Both sides of a second-order energy for a sech-type well on the line

(a) A particle on the line has H = −d²/dx² + V with V = −2 sech²x (ħ²/2m = 1). E₀ is its lowest energy. The ground state has no node, so work among even states. Put y = sech²x ∈ (0, 1], so that y′ = −2y tanh x, tanh²x = 1 − y and V = −2y. Adding εO to V, with O = y² and small ε > 0, changes E₀ by ε⟨O⟩ − ε²χ to second order. Enclose χ.
(b) As in (a), with V = −(15/4) sech²x (which becomes −15y/4).
(c) As in (a), with V = −6 sech²x (which becomes −6y).

Bounds are rounded outwards (lower ones down, upper ones up). Percentages come from the rounded numbers as printed.

(a) This is the Pöschl–Teller problem, with the state φ = sech x and a gap Δ = 1 above it in its sector. Averaging over the normalized φ², ⟨yⁿ⁺¹⟩/⟨yⁿ⟩ = 2(n + 1)/(2n + 3), so ⟨y²⟩ = 8/15 and ⟨y⁴⟩ = 128/315. Then Q = O − ⟨O⟩ = y² − 8/15 has the variance ⟨64/225 − 16y²/15 + y⁴⟩ = 64/225 − 128/225 + 128/315 = 64/525, and χ = (Qφ, (H − E₀)⁻¹Qφ) ≤ ⟨Q²⟩/Δ = 64/525 < 0.1220.

For any g let J = 2⟨gQ⟩ − ⟨g′²⟩, with g′ = dg/dx, and Rφ = Qφ − (H − E₀)gφ. Then ⟨R⟩ = 0 and χ − J = (Rφ, (H − E₀)⁻¹Rφ), so J ≤ χ ≤ J + ⟨R²⟩/Δ.

Take g = y/3, so that R = −8/15 + 8y/3 − 7y²/3. With ⟨y⟩ = 2/3 and ⟨y³⟩ = 16/35 as well,
  ⟨gQ⟩ = ⟨−8y/45 + y³/3⟩ = −16/135 + 16/105 = 32/945
  ⟨g′²⟩ = ⟨4y²/9 − 4y³/9⟩ = 32/135 − 64/315 = 32/945
  ⟨R²⟩ = ⟨64/225 − 128y/45 + 48y²/5 − 112y³/9 + 49y⁴/9⟩ = 64/225 − 256/135 + 128/25 − 256/45 + 896/405 = 64/2025
so χ ≥ 64/945 − 32/945 = 32/945 > 0.0338 and χ ≤ 32/945 + 64/2025 = 928/14175 < 0.0655.

Take g = y/2 − y²/8, so that R = −8/15 + 4y − 7y² + 7y³/2. With ⟨y⁵⟩ = 256/693 and ⟨y⁶⟩ = 1024/3003 as well,
  ⟨gQ⟩ = ⟨−4y/15 + y²/15 + y³/2 − y⁴/8⟩ = −8/45 + 8/225 + 8/35 − 16/315 = 8/225
  ⟨g′²⟩ = ⟨y² − 2y³ + 5y⁴/4 − y⁵/4⟩ = 8/15 − 32/35 + 32/63 − 64/693 = 8/231
  ⟨R²⟩ = ⟨64/225 − 64y/15 + 352y²/15 − 896y³/15 + 77y⁴ − 49y⁵ + 49y⁶/4⟩ = 64/225 − 128/45 + 2816/225 − 2048/75 + 1408/45 − 1792/99 + 1792/429 = 448/32175
so χ ≥ 16/225 − 8/231 = 632/17325 > 0.0364 and χ ≤ 632/17325 + 448/32175 = 344/6825 < 0.0505.

So 0.0364 ≤ χ ≤ 0.0505, a gap of 34% of χ itself. Numerically (uncertified) χ ≈ 0.04097. On the same scale the lower bounds 0.0338 and 0.0364 miss it by 18% and 11%, and the upper bounds 0.1220, 0.0655 and 0.0505 by 198%, 60% and 23%.

(b) This is the Pöschl–Teller problem, with the state φ = (sech x)^(3/2) and a gap Δ = 9/4 above it in its sector. Averaging over the normalized φ², ⟨yⁿ⁺¹⟩/⟨yⁿ⟩ = (2n + 3)/(2(n + 2)), so ⟨y²⟩ = 5/8 and ⟨y⁴⟩ = 63/128. Then Q = O − ⟨O⟩ = y² − 5/8 has the variance ⟨25/64 − 5y²/4 + y⁴⟩ = 25/64 − 25/32 + 63/128 = 13/128, and χ = (Qφ, (H − E₀)⁻¹Qφ) ≤ ⟨Q²⟩/Δ = 13/288 < 0.0452.

Take g = y/4, so that R = −5/8 + 5y/2 − 2y². With ⟨y⟩ = 3/4 and ⟨y³⟩ = 35/64 as well,
  ⟨gQ⟩ = ⟨−5y/32 + y³/4⟩ = −15/128 + 35/256 = 5/256
  ⟨g′²⟩ = ⟨y²/4 − y³/4⟩ = 5/32 − 35/256 = 5/256
  ⟨R²⟩ = ⟨25/64 − 25y/8 + 35y²/4 − 10y³ + 4y⁴⟩ = 25/64 − 75/32 + 175/32 − 175/32 + 63/32 = 1/64
so χ ≥ 5/128 − 5/256 = 5/256 > 0.0195 and χ ≤ 5/256 + 1/144 = 61/2304 < 0.0265.

Take g = y/2 − y²/6, so that R = −5/8 + 5y − 29y²/3 + 16y³/3. With ⟨y⁵⟩ = 231/512 and ⟨y⁶⟩ = 429/1024 as well,
  ⟨gQ⟩ = ⟨−5y/16 + 5y²/48 + y³/2 − y⁴/6⟩ = −15/64 + 25/384 + 35/128 − 21/256 = 17/768
  ⟨g′²⟩ = ⟨y² − 7y³/3 + 16y⁴/9 − 4y⁵/9⟩ = 5/8 − 245/192 + 7/8 − 77/384 = 3/128
  ⟨R²⟩ = ⟨25/64 − 25y/4 + 445y²/12 − 310y³/3 + 1321y⁴/9 − 928y⁵/9 + 256y⁶/9⟩ = 25/64 − 75/16 + 2225/96 − 5425/96 + 9247/128 − 2233/48 + 143/12 = 1/128
so χ ≥ 17/384 − 3/128 = 1/48 > 0.0208 and χ ≤ 1/48 + 1/288 = 7/288 < 0.0244.

So 0.0208 ≤ χ ≤ 0.0244, a gap of 17% of χ itself. Numerically (uncertified) χ ≈ 0.02170. On the same scale the lower bounds 0.0195 and 0.0208 miss it by 10% and 4.1%, and the upper bounds 0.0452, 0.0265 and 0.0244 by 108%, 22% and 12%.

(c) This is the Pöschl–Teller problem, with the state φ = sech²x and a gap Δ = 4 above it in its sector. Averaging over the normalized φ², ⟨yⁿ⁺¹⟩/⟨yⁿ⟩ = 2(n + 2)/(2n + 5), so ⟨y²⟩ = 24/35 and ⟨y⁴⟩ = 128/231. Then Q = O − ⟨O⟩ = y² − 24/35 has the variance ⟨576/1225 − 48y²/35 + y⁴⟩ = 576/1225 − 1152/1225 + 128/231 = 3392/40425, and χ = (Qφ, (H − E₀)⁻¹Qφ) ≤ ⟨Q²⟩/Δ = 848/40425 < 0.02098.

Take g = y/5, so that R = −24/35 + 12y/5 − 9y²/5. With ⟨y⟩ = 4/5 and ⟨y³⟩ = 64/105 as well,
  ⟨gQ⟩ = ⟨−24y/175 + y³/5⟩ = −96/875 + 64/525 = 32/2625
  ⟨g′²⟩ = ⟨4y²/25 − 4y³/25⟩ = 96/875 − 256/2625 = 32/2625
  ⟨R²⟩ = ⟨576/1225 − 576y/175 + 288y²/35 − 216y³/25 + 81y⁴/25⟩ = 576/1225 − 2304/875 + 6912/1225 − 4608/875 + 3456/1925 = 576/67375
so χ ≥ 64/2625 − 32/2625 = 32/2625 > 0.01219 and χ ≤ 32/2625 + 144/67375 = 2896/202125 < 0.01433.

Take g = 5y/12 − 7y²/48, so that R = −24/35 + 5y − 19y²/2 + 21y³/4. With ⟨y⁵⟩ = 512/1001 and ⟨y⁶⟩ = 1024/2145 as well,
  ⟨gQ⟩ = ⟨−2y/7 + y²/10 + 5y³/12 − 7y⁴/48⟩ = −8/35 + 12/175 + 16/63 − 8/99 = 76/5775
  ⟨g′²⟩ = ⟨25y²/36 − 5y³/3 + 21y⁴/16 − 49y⁵/144⟩ = 10/21 − 64/63 + 8/11 − 224/1287 = 122/9009
  ⟨R²⟩ = ⟨576/1225 − 48y/7 + 1331y²/35 − 511y³/5 + 571y⁴/4 − 399y⁵/4 + 441y⁶/16⟩ = 576/1225 − 192/35 + 31944/1225 − 4672/75 + 18272/231 − 7296/143 + 9408/715 = 72/15925
so χ ≥ 152/5775 − 122/9009 = 2878/225225 > 0.01277 and χ ≤ 2878/225225 + 18/15925 < 0.01391.

So 0.01277 ≤ χ ≤ 0.01391, a gap of 8.7% of χ itself. Numerically (uncertified) χ ≈ 0.013030. On the same scale the lower bounds 0.01219 and 0.01277 miss it by 6.4% and 2.0%, and the upper bounds 0.02098, 0.01433 and 0.01391 by 61%, 10% and 6.8%.